Six spin-½ fermions on Haldane's sphere at 2l = 9 with Gaussian repulsion, total spin 0

N = 6 spin-½ fermions share the 10 orbitals of one Landau level on a sphere, a finite shell with l = 9/2. That is one flux quantum above the value 2l = (3/2) N − 1 of the singlet ν = 2/3 state. With n_m the number of pairs of angular momentum 2l − m (spin triplets for odd m, singlets otherwise), and Haldane's pseudopotentials V_m as coefficients,
H = 0.856 n₀ + 0.742 n₁ + 0.652 n₂ + 0.58 n₃ + 0.525 n₄ + 0.482 n₅ + 0.449 n₆ + 0.426 n₇ + 0.412 n₈ + 0.404 n₉.
These are the rounded values for exp(−r²/18) in the n = 0 Landau level, with r the chord in magnetic lengths ℓ and radius √(9/2). There is no neutralizing background. Bound the lowest energy E with total spin S = 0.

Bounds are rounded outwards (lower ones down, upper ones up), and the certificate's constant down. Gaps come from the printed numbers.

The 10 numbers n_m ≥ 0 sum to 15, of which S(S + 1)/2 + 3N(N − 2)/8 = 9 are triplets. Spread evenly over the pair states they give 9.354, the mean energy of all 4,950 states with S = S_z = 0. The best S = 0 vector in 900 occupation states (80 ms) gives E ≤ 8.671. Gaps to the upper bound are given as shares of the 0.683 gained below that mean.

Minimizing ⟨H⟩ over mean n_m, under conditions that every state obeys, bounds E from below. The rank-k density multipole has the square G_k = 6 + 2 Σ R_k(m) n_m ≥ 0, where the 6j symbol in R_k(m) = 10(−1)^m{9/2 9/2 9−m; 9/2 9/2 k} makes it a polynomial in x = (9 − m)(10 − m)/49.5 − 1: R₁ = x, R₂ = (99 x² + 2 x − 33)/64. The spin density gives G′_k = 18 + 2 (Σ_triplet − 3 Σ_singlet) R_k n_m ≥ 0.
With G₁ alone, the minimum 8.545 has n₂ = 18/13, n₃ = 9 and n₄ = 60/13, where R₁ ≈ 0.131, −0.152, −0.394 and G₁ = 0.
With G₁ and G₂ alone, the minimum 8.629 has n₁ = 1/45, n₂ = 6, n₃ ≈ 6.10 and n₉ = 181/63, where R₂ ≈ −0.182, −0.485, −0.485, 1.000 and G₁ = G₂ = 0.
With G₁, …, G₃ alone, the minimum 8.630 has n₁ ≈ 0.231, n₂ ≈ 5.60, n₃ ≈ 6.16, n₆ ≈ 0.395 and n₉ ≈ 2.61, where R₃ ≈ −0.490, −0.261, 0.186, 0.092, −1.000 and G₁ = G₂ = G₃ = 0.
Each row gives the bound, and the multipole that its minimum violates most (relative to its constant term), both from unrounded n_m.
conditions | E ≥ | gap | worst multipole | time
G_k, k ≤ 1 | 8.545 | 18% | G₂ = −6.7 | <1 ms
G_k, k ≤ 2 | 8.629 | 6.1% | G₇ = −2.0 | <1 ms
G_k, k ≤ 3 | 8.630 | 6.0% | G₇ = −1.8 | <1 ms
G_k, k ≤ 4 | 8.630 | 6.0% | G₇ = −1.8 | <1 ms
G_k, k ≤ 5 | 8.630 | 6.0% | G₇ = −1.8 | <1 ms
G_k, k ≤ 6 | 8.630 | 6.0% | G₇ = −1.8 | <1 ms
G_k, k ≤ 8 | 8.630 | 6.0% | G′₅ = −3.4 | 1 ms
all G_k, G′_k | 8.630 | 6.0% | all ≥ 0 | 2 ms
Onsager's choice, subtracting the potential's own multipole expansion, gives 8.624 (gap 6.9%).

A rounded certificate for the full linear program subtracts
0.1269 G₁ + 0.0134 G₂ + 0.0001 G₇ + 0.0001 G′₅ − 0.0003 (triplets − 9)
from H, leaving the constant −0.84690 and pair energies ≥ 0.63170. So E ≥ 15·0.63170 − 0.84690 ≥ 8.628. The best trial state's excess of 0.043 over that sits, by unrounded values, in G₂ (59%), G₁ (24%) and n₅ (6%), with the other 11% in smaller terms. The unrounded certificate, which isn't printed, proves the stronger 8.630.

For cubic O, O†O + OO† has no three-body part, so it constrains the n_m too. Its positivity for O = a†a†a† (T1: 22 blocks up to 3×3, 30 ms) leaves the bound as it is. Adding O = a†a†a (T2: 27 blocks up to 10×10, 70 ms) gives 8.640 (gap 4.5%). In all, 8.640 ≤ E ≤ 8.671, with the lower bound from the run with T2, whose own certificate isn't printed.

The mean n_m at each optimum, and the structure factor from all the unrounded n_m (uncertified):
m | x | spread evenly | linear program | + T1, T2 | best trial
0 | 0.82 | 2.07 | 0 | 0.00 | 0.25
1 | 0.45 | 3.40 | 0.31 | 1.87 | 2.01
2 | 0.13 | 1.64 | 5.36 | 3.43 | 3.33
3 | −0.15 | 2.60 | 6.39 | 4.38 | 3.80
4 | −0.39 | 1.20 | 0 | 1.40 | 1.03
5 | −0.60 | 1.80 | 0 | 1.22 | 1.70
6 | −0.76 | 0.76 | 0 | 0.76 | 0.78
7 | −0.88 | 1.00 | 0.34 | 1.20 | 1.19
8 | −0.96 | 0.33 | 0.64 | 0.41 | 0.60
9 | −1.00 | 0.20 | 1.97 | 0.33 | 0.30
G_k/6 for k = 1, …, 9, linear program: 0, 0, 0.02, 3.01, 0.79, 1.23, 0, 1.39, 0.44.
+ T1, T2: 0.00, 0.08, 0.71, 1.50, 1.07, 0.75, 0.82, 0.93, 0.81.
Best trial: 0.01, 0.31, 0.66, 1.37, 1.10, 0.87, 0.79, 0.81, 0.86.

The same conditions, spin by spin:
S | E ≥ | E ≤
0 | 8.640 | 8.671
1 | 8.640 | 8.656
2 | 8.641 | 8.662
3 | 8.643 | 8.650
No spin is excluded for the ground state. A Zeeman term −B S_z forces S = 3 when B > 0.009.